Bounds on the magnetization curve of the spin-1/2 Heisenberg antiferromagnet on the dice lattice

Spins 1/2 sit on the infinite dice lattice (the dual of the tiling 3.6.3.6). Its 2D cell has three sites (A, B1, B2), and B1(1,0) is B1 shifted by (1,0) cells. Each cell's six bonds are equivalent, with J = 1: A–B1, A–B1(1,0), A–B1(0,1), A–B2, A–B2(−1,0), A–B2(0,−1).
H = Σ J Sᵢ·Sⱼ − h Σ Sᶻᵢ counts each bond once, with ħ = 1. Bound the ground-state energy per site e at every h ≥ 0, and the field h* at which all spins become polarized.

Decimal bounds and ranges are rounded outwards (lower ends down, upper ends up). Gaps come from the rounded bounds.

Let c be the mean of ⟨S·S⟩ over the bonds, and m that of ⟨Sᶻ⟩, which by site letter is m = (1/3)m(A) + (2/3)m(B). Then e = 2c − hm. A piece with total spin T has Tᶻ ≤ T, so any rising line under its levels, plotted against T, is an operator inequality in Tᶻ. Averaged over the piece's symmetry copies, it holds for these means in any state. S₁, S₂, … are a piece's spins as listed, and a sum of spins shares its letter with its quantum number.

The bond A–B1 has levels −3/4, 1/4 at T = 0, 1, so c ≥ max[−3/4, m(A) + m(B) − 3/4].
(a) On the six-arm star {A, B1, B2, B1(1,0), B1(0,1), B2(−1,0), B2(0,−1)}, K = S₂+…+S₇ and T = S₁+K give S₁·K = (1/2)T(T+1) − (1/2)K(K+1) − 3/8. Its lowest level for each T is −1, −3/2, −2, 3/2 at T = 1/2, 3/2, 5/2, 7/2, and Tᶻ averages to m(A) + 6m(B). So
  6c ≥ max[−2, (7/2)m(A) + 21m(B) − 43/4].
(b) On the square {A, A(1,0), B2, B1(1,0)} (opposite corners first), K = S₁+S₂, L = S₃+S₄ and T = K+L give K·L = (1/2)T(T+1) − (1/2)L(L+1) − (1/2)K(K+1). Its lowest level for each T is −2, −1, 1 at T = 0, 1, 2, and Tᶻ averages to 2m(A) + 2m(B). So
  4c ≥ max[−2, 2m(A) + 2m(B) − 2, 4m(A) + 4m(B) − 3].

Minimizing e under these, with c ≤ 1/4, |m(A)| ≤ 1/2 and |m(B)| ≤ 1/2, gives a broken line:
h | optimal c | optimal m(A), m(B) | e ≥
0 to 105/34 | −1/3 | −1/10, 13/30 | −2/3 − (23/90)h
105/34 to 21/4 | −1/4 | 1/14, 3/7 | −1/2 − (13/42)h
above 21/4 | 1/4 | 1/2, 1/2 | 1/2 − (1/2)h
As e is concave in h, and its slope is at least −1/2, only the corners need proof, each by a positive combination of the inequalities:
  h = 0: e = 2c ≥ −2/3
  h = 105/34: e = (1/34)(12c − 7m(A) − 42m(B)) + (14/17)(2c − m(A) − m(B)) ≥ −43/68 − 14/17 = −99/68
  h = 21/4: e = (7/5)(c − m(A) − m(B)) + (1/20)(12c − 7m(A) − 42m(B)) ≥ −21/20 − 43/40 = −17/8

Trial states give upper bounds. In the cone state the spins have azimuth 0° at A, 180° at B1, 180° at B2 in every cell, and one polar angle θ. So e ≤ −(1/2) sin²θ + (1/2) cos²θ − (1/2)h cos θ, which is least at cos θ = (1/4)h, up to 1.
State 1 has A down and the rest up: c = −1/4 and m = 1/6, so e ≤ −1/2 − (1/6)h.
State 2 has all spins up: c = 1/4 and m = 1/2, so e ≤ 1/2 − (1/2)h.

The pieces are added one at a time below. Gaps are relative to 0.500, the size of the trial energy at h = 0. The last column is what the inequalities allow once e is at most the trial energy, before that is rounded.
h | e ≥ from bonds | with (a) | with (b) | e ≤ | gap | m over its saturated value
0 | −1.500 | −0.667 | −0.667 | −0.500 (state 1) | 33% | ≤ 0.62
1 | −1.667 | −0.945 | −0.923 | −0.666 (state 1) | 51% | ≤ 0.69
2 | −1.834 | −1.223 | −1.178 | −0.833 (state 1) | 69% | 0.16 to 0.80
3 | −2.000 | −1.500 | −1.434 | −1.062 (cone) | 74% | 0.26 to 0.95
4 | −2.167 | −1.778 | −1.739 | −1.500 (state 2) | 48% | 0.41 to 1.00
5 | −2.334 | −2.056 | −2.048 | −2.000 (state 2) | 9.6% | 0.56 to 1.00

Above h = 21/4 the lower bound equals the polarized state's energy, so h* ≤ 21/4. The cone is lower than that state up to h = 4. Small tilts εu, with u = 2, −1, −1 on A, B1, B2, do better. As Σ(uᵢ − uⱼ)² is 54, they change a cell's energy by ε²/2 times hΣSᵢuᵢ² − ΣJSᵢSⱼ(uᵢ − uⱼ)² = 3h − 27/2, which is negative for h < 9/2. So 4.500 ≤ h* ≤ 5.250.